A Landau-level droplet of eight spin-polarized fermions at L = 73 with Gaussian repulsion: bounds from smaller clusters

Eight spin-polarized fermions in the plane are restricted to one Landau level, with orbitals of angular momentum 0, 1, 2, … and total angular momentum L = 73, which leaves 17,674 states. A pair of relative angular momentum m (odd) has the energy V_m = (9/10)^m, as for a Gaussian potential in the lowest level. Bound the least interaction energy E.

Bounds are rounded outwards (lower ones down, upper ones up), the certificate's constant down, and the first term of each S(x) up. Gaps come from the printed numbers.

The energy is Σ V_m n_m, where n_m ≥ 0 is the mean number of pairs with that m, so conditions on the n_m bound it from below. The m of the 28 pairs sum to 8/2 times the part of L that isn't in the centre of mass, so Σ m n_m ≤ 8·73/2 = 292, a mean m ≤ 73/7. The optimum, on the convex hull of V_m, is n₉ = 8 and n₁₁ = 20, with V₉ ≈ 0.3874 and V₁₁ ≈ 0.3138, so E ≥ 8·0.3874 + 20·0.3138 → 9.37.

The guiding-centre structure factor at wave number √x is a mean square. Averaged over directions, that says S(x) = 4 exp(x/2) + Σ n_m L_m(x) ≥ 0, with Laguerre's L_m. With the first term rounded up, that optimum has S(0.3) ≈ 4.65 + 8·(−0.418) + 20·(−0.465) ≈ −8.0. Imposing it at 19 points up to x = 5 gives 11.35, at n₁ ≈ 5.48, n₃ ≈ 0.115, n₅ ≈ 2.84, n₉ ≈ 3.08, n₁₃ ≈ 1.56 and n₁₅ ≈ 14.93 (rounded afterwards). The rounded certificate is V_m ≥ 0.7597 − 0.0297 m + 0.253 L_m(0.3) + 0.00498 L_m(2) + 0.000602 L_m(4) + 0.0000986 L_m(5) for m = 1, 3, …, 73, so E ≥ 28·0.7597 − 0.0297·292 − 0.253·4.65 − 0.00498·10.88 − 0.000602·29.56 − 0.0000986·48.73 ≥ 11.34. The unrounded certificate, which isn't printed, proves the stronger 11.35.

Clusters give another bound. Let e_k(M) be the least energy of k particles with angular momentum M. Any k of the eight have the same energy per pair as the whole, and a mean internal M ≤ 73(k − 1)/7, so the lower convex hull of e_k over all M ≤ 73 bounds that energy. Only M near the mean are listed, but the hull also takes in the others, bounded by diagonalization or by the hull for k − 1.
k = 3, mean M ≤ 146/7: for M = 16 to 25, e₃ ≥ 1.3897, 1.3093, 1.1914, 1.1914, 1.1313, 1.0214, 1.0214, 0.9774, 0.8757, 0.8757. The hull rests on M = 18 and 21, so E ≥ (28/3)·[(1/21)·1.1914 + (20/21)·1.0214] ≥ 9.60.
k = 4, mean M ≤ 219/7: for M = 27 to 36, e₄ ≥ 2.5977, 2.5064, 2.4156, 2.3004, 2.3004, 2.2299, 2.1493, 2.0403, 2.0403, 1.986. The hull rests on M = 30 and 34, so E ≥ (28/6)·[(19/28)·2.3004 + (9/28)·2.0403] ≥ 10.34.

From above, the best single configuration, in the orbitals 3, 7, 8, 9, 10, 11, 12, 13, has n₁, n₃, …, n₁₅ ≈ 4.08, 2.83, 2.43, 2.26, 2.55, 2.48, 2.48, 2.13 and, from all its unrounded n_m, E ≤ 11.98. Diagonalization gives 3.29, 2.70, 2.49, 2.73, 3.09, 2.63, 2.38, 2.22 and E ≤ 11.63.
bound | largest matrix | E ≥ | gap/11.63 | time
pairs | 1 | 9.37 | 19% | –
pairs and S(x) | 1 | 11.35 | 2.4% | 50 ms
k = 3 | 52 | 9.60 | 17% | 10 ms
k = 4 | 720 | 10.34 | 11% | 0.5 s

For L = 70 to 75, the best of these methods, rerun at each L, put E in [11.70, 12.02], [11.58, 11.89], [11.46, 11.75], [11.35, 11.63], [11.23, 11.52], [11.11, 11.44].